Critical couplings of the finite-range well r²(1 − r⁴), from Birman–Schwinger traces

In the continuum in three dimensions, H = −∇² − g v(r) (ħ = 1, mass ½), with v(r) = r²(1 − r⁴) for r < 1 and v = 0 beyond. Bound states with ℓ = 0 appear at couplings g₁ < g₂ < …. Bound the first two from the sums Tₙ = Σⱼ gⱼ⁻ⁿ, then repeat for ℓ = 1 and for ℓ = 2.

Bounds are rounded outwards (lower ones down, upper ones up). Percentages come from the printed numbers.

At zero energy the radial function is f, with f″ + 2f′/r = −g v f and f(0) = 1. It joins 1/r at r = 1 when the Jost function D(g) = f(1) + f′(1) vanishes. In f = Σ(−g)ⁿfₙ, with f₀ = 1, the step from v fₙ to fₙ₊₁ turns r^p into r^(p+2)/((p + 2)(p + 3)). With D = Σ(−g)ⁿdₙ, so that dₙ₊₁ = ∫₀¹ r v fₙ dr:

v f₀ = r² − r⁶
f₁ = r⁴/20 − r⁸/72
d₁ = 1/4 − 1/8 = 1/8 = 0.125
v f₁ = r⁶/20 − 23r¹⁰/360 + r¹⁴/72
f₂ = r⁸/1440 − 23r¹²/56160 + r¹⁶/19584
d₂ = 1/160 − 23/4320 + 1/1152 = 31/17280 ≈ 0.001793981
d₃ = 1493/152755200, d₄ ≈ 2.796935×10⁻⁸

Decimals are shown rounded, and later steps use unrounded values. D is the determinant Π(1 − g/gⱼ) of a positive kernel, so T₁ = d₁, T₂ = d₁T₁ − 2d₂, and so on by Newton's identities:

T₂ = 1/64 − 31/8640 = 13/1080 ≈ 0.012037037
T₃ = 13/8640 − 31/138240 + 1493/50918400 = 521/397800 ≈ 0.0013097034
T₄ = 521/3182400 − 403/18662400 + 1493/1222041600 − 60293/538920345600 = 226139/1578868200 ≈ 0.00014322855

Positivity means Tₙ^(−1/n) < g₁ < Tₙ₋₁/Tₙ. By Bonferroni's inequalities, the first zero of D cut off at order n is a lower bound for odd n and an upper one for even n. A validated node count gives 9.1410338 < g₁ < 9.1410339, and brackets give each printed bound's relative error, from the middle of that interval.

n | Tₙ^(−1/n) | Tₙ₋₁/Tₙ | zero at order n
1 | 8.00 (12%) | none | 8.00 (12%)
2 | 9.114 (0.30%) | 10.39 (14%) | 9.221 (0.87%)
3 | 9.1399 (0.012%) | 9.191 (0.55%) | 9.1390 (0.022%)
4 | 9.140976 (0.00063%) | 9.1442 (0.035%) | 9.141067 (0.00036%)

Four traces also define a 2×2 Ritz problem, (T₁ − gT₂)(T₃ − gT₄) = (T₂ − gT₃)², or g² − 245.1303g + 2157.467 = 0. Its roots G₁ ≈ 9.1423 and G₂ ≈ 235.99 give g₁ ≤ 9.1423, 2.5 times closer than T₃/T₄, and g₂ ≤ 236. Taking G₂⁻⁴ ≈ 3.22×10⁻¹⁰ out of T₄ raises that trace's bound from 9.140976 to g₁ ≥ 9.140981, which removes 8.6% of its error. Taking G₁⁻² ≈ 0.011964 out of T₂ gives g₂ ≥ 117, which is 9.8% below the node count's g₂ ≈ 129.76.

For ℓ = 1, the divisor is (p + 2)(p + 5) and D = f(1) + f′(1)/3:
v f₀ = r² − r⁶
f₁ = r⁴/28 − r⁸/88
d₁ = 1/12 − 1/24 = 1/24 ≈ 0.04166667
v f₁ = r⁶/28 − 29r¹⁰/616 + r¹⁴/88
f₂ = r⁸/2464 − 29r¹²/110880 + r¹⁶/26752
d₂ = 1/672 − 29/22176 + 1/4224 = 37/88704 ≈ 0.0004171176
d₃ = 1853/1011225600, d₄ ≈ 4.499845×10⁻⁹
T₂ = 1/576 − 37/44352 = 5/5544 ≈ 0.0009018759
T₃ = 5/133056 − 37/2128896 + 1853/337075200 = 29/1128600 ≈ 0.00002569555
T₄ = 29/27086400 − 185/491774976 + 1853/24269414400 − 19181/1065647923200 = 18959/25184257560 ≈ 7.528116×10⁻⁷
Then g² − 438.5664g + 13771.48 = 0, so 33.9495 ≤ g₁ ≤ 34.044 and, from T₂, 160 ≤ g₂ ≤ 405.

For ℓ = 2, the divisor is (p + 2)(p + 7) and D = f(1) + f′(1)/5:
v f₀ = r² − r⁶
f₁ = r⁴/36 − r⁸/104
d₁ = 1/20 − 1/40 = 1/40 = 0.025
v f₁ = r⁶/36 − 35r¹⁰/936 + r¹⁴/104
f₂ = r⁸/3744 − 35r¹²/190944 + r¹⁶/34944
d₂ = 1/1440 − 7/11232 + 1/8320 = 43/224640 ≈ 0.0001914174
d₃ = 751/1069286400, d₄ ≈ 1.506968×10⁻⁹
T₂ = 1/1600 − 43/112320 = 17/70200 ≈ 0.0002421652
T₃ = 17/2808000 − 43/8985600 + 751/356428800 = 47/13923000 ≈ 3.375709×10⁻⁶
T₄ ≈ 8.439273×10⁻⁸ − 4.635464×10⁻⁸ + 1.755844×10⁻⁸ − 6.027871×10⁻⁹ ≈ 4.956866×10⁻⁸
Then g² − 693.1968g + 42322.42 = 0, so 67.021 ≤ g₁ ≤ 67.66 and, from T₂, 205 ≤ g₂ ≤ 626.

In these two cases node counts give g₁ ≈ 33.9581 and 67.101, and g₂ ≈ 189.42 and 256.70, so g₂/g₁ goes from 14.2 to 5.58 and 3.83. Bargmann's 1/T₁ now falls short of g₁ by 29% and 40%, and T₂^(−1/2) by 1.9% and 4.2%. Since 67.66 < 117, the first ℓ = 2 level binds before the second ℓ = 0 level.